12 repelling beads joined by 11 springs into a tree

Classical beads a to l move in three dimensions. Each of the springs ab, bc, cd, de, di, ef, eg, eh, ij, ik, il has the energy r²/2, and each of the 66 pairs of beads adds 1/r, r being their distance. Springs can cross. Enclose the lowest energy E₀.

Bounds are rounded outwards (lower ones down, upper ones up), the best c down, and energies in other dimensions up. Unless stated otherwise, gaps come from the printed bounds.

For any w > 0, 1/r ≥ m(w) − wr²/2 with m = (3/2)w^(1/3), and equality at w = 1/r³. Giving each pair a weight w leaves Σ m(w) plus a quadratic form in the positions, with the matrix Ω = L − L(w), where L is the springs' graph Laplacian and L(w) that of the weights. So Ω ⪰ 0 proves E₀ ≥ Σ m(w).

Equal weights. The degrees are 1, 2, 2, 3, 4, 1, 1, 1, 4, 1, 1, 1, and det(λ − L) = λ(λ − 1)⁴(λ² − 5λ + 1)(λ⁵ − 13λ⁴ + 59λ³ − 112λ² + 80λ − 12). Its lowest nonzero root, 0.2007, must cover the eigenvalue 12w of L(w), so w = 0.01672 (rounded down) and E₀ ≥ 25.31.

Paths. There are 11, 17, 15, 17, 6 pairs at graph distances D = 1, 2, 3, 4, 5. Try w = c/D³. By Cauchy–Schwarz a pair's r² is at most D times the sum of r² along a shortest path, so it loads each spring there by c/D², shared equally among such paths. The loads, divided by c, are
de di: 1 + 5/4 + 10/9 + 13/16 + 3/25 = 4.2936
cd: 1 + 3/4 + 9/9 + 8/16 + 6/25 = 3.49
bc: 1 + 2/4 + 3/9 + 8/16 + 6/25 = 2.5733
ef eg eh ij ik il: 1 + 3/4 + 2/9 + 4/16 + 1/25 = 2.2622
ab: 1 + 1/4 + 1/9 + 2/16 + 6/25 = 1.7261
Loads up to 1 keep Ω ⪰ 0, so c ≈ 0.2329. The unrounded c gives m ≈ 0.92289, 0.46145, 0.30763, 0.23072, 0.18458 and E₀ ≥ 27.64. Testing Ω directly allows c = 0.34, for 31.35.

Free weights. E is convex in the Gram matrix of the beads, so its minimum in 11 dimensions is easy to find, and its unrounded distances give the best w, here rounded down.
pairs | D | r | w | m | r in 3D
ab | 1 | 1.169 | 0.626 | 1.28317 | 1.17
bc | 1 | 1.389 | 0.373 | 1.07976 | 1.39
cd | 1 | 1.607 | 0.241 | 0.93346 | 1.60
de di | 1 | 1.864 | 0.154 | 0.80402 | 1.88
ef eg eh ij ik il | 1 | 1.309 | 0.446 | 1.14605 | 1.31
ac | 2 | 2.558 | 0.0597 | 0.58625 | 2.56
bd | 2 | 2.996 | 0.0371 | 0.50028 | 3.00
ce ci | 2 | 2.937 | 0.0394 | 0.51041 | 2.94
df dg dh dj dk dl | 2 | 2.800 | 0.0455 | 0.53550 | 2.80–2.86
ei | 2 | 3.368 | 0.0261 | 0.44494 | 3.41
fg fh gh jk jl kl | 2 | 1.902 | 0.145 | 0.78804 | 1.85–1.94
ad | 3 | 4.164 | 0.0138 | 0.35979 | 4.17
be bi | 3 | 4.152 | 0.0139 | 0.36066 | 4.15
cf cg ch cj ck cl | 3 | 3.738 | 0.0191 | 0.40096 | 3.51–4.17
ej ek el fi gi hi | 3 | 4.170 | 0.0137 | 0.35892 | 3.90–4.37
ae ai | 4 | 5.241 | 0.00694 | 0.28612 | 5.24
bf bg bh bj bk bl | 4 | 4.840 | 0.00881 | 0.30980 | 4.52–5.43
fj fk fl gj gk gl hj hk hl | 4 | 4.907 | 0.00846 | 0.30564 | 3.96–5.47
af ag ah aj ak al | 5 | 5.863 | 0.00496 | 0.25581 | 5.50–6.54
Ω has the diagonal 0.257, 0.883, 1.133, 2.127, 2.381, 0.147, 0.147, 0.147, 2.381, 0.147, 0.147, 0.147, and exact elimination finds only the positive pivots 0.257, 0.339, 0.258, 0.370, 1.21, 0.001, 0.001, 0.001, 0.03, 0.001, 0.0008. So E₀ ≥ 34.631. Weights of 14 digits (0.01 s) give 34.651, and with the best of 150 descents in 3D,
34.651 ≤ E₀ ≤ 34.725.

Relative to the upper bound, the gap is 27% with equal weights, 20% with paths, 9.7% with the best c and 0.21% with free weights. The relaxed optimum spans 6 dimensions (numerically), with Σx² = 38.2, 37.5, 1.81, 1.81, 1.81, 1.81 along its principal axes. The trial has Σx² = 40.1, 39.8, 3.77. Of the gap, from unrounded values, 0.3% is the quadratic form Ω, and the tangents lose 99.7%, led by the rows of fj (29.7%), cf (21.7%) and bf (19.5%). The best energies found in 1D (44.694) and in 2D (35.159) obey the same bound.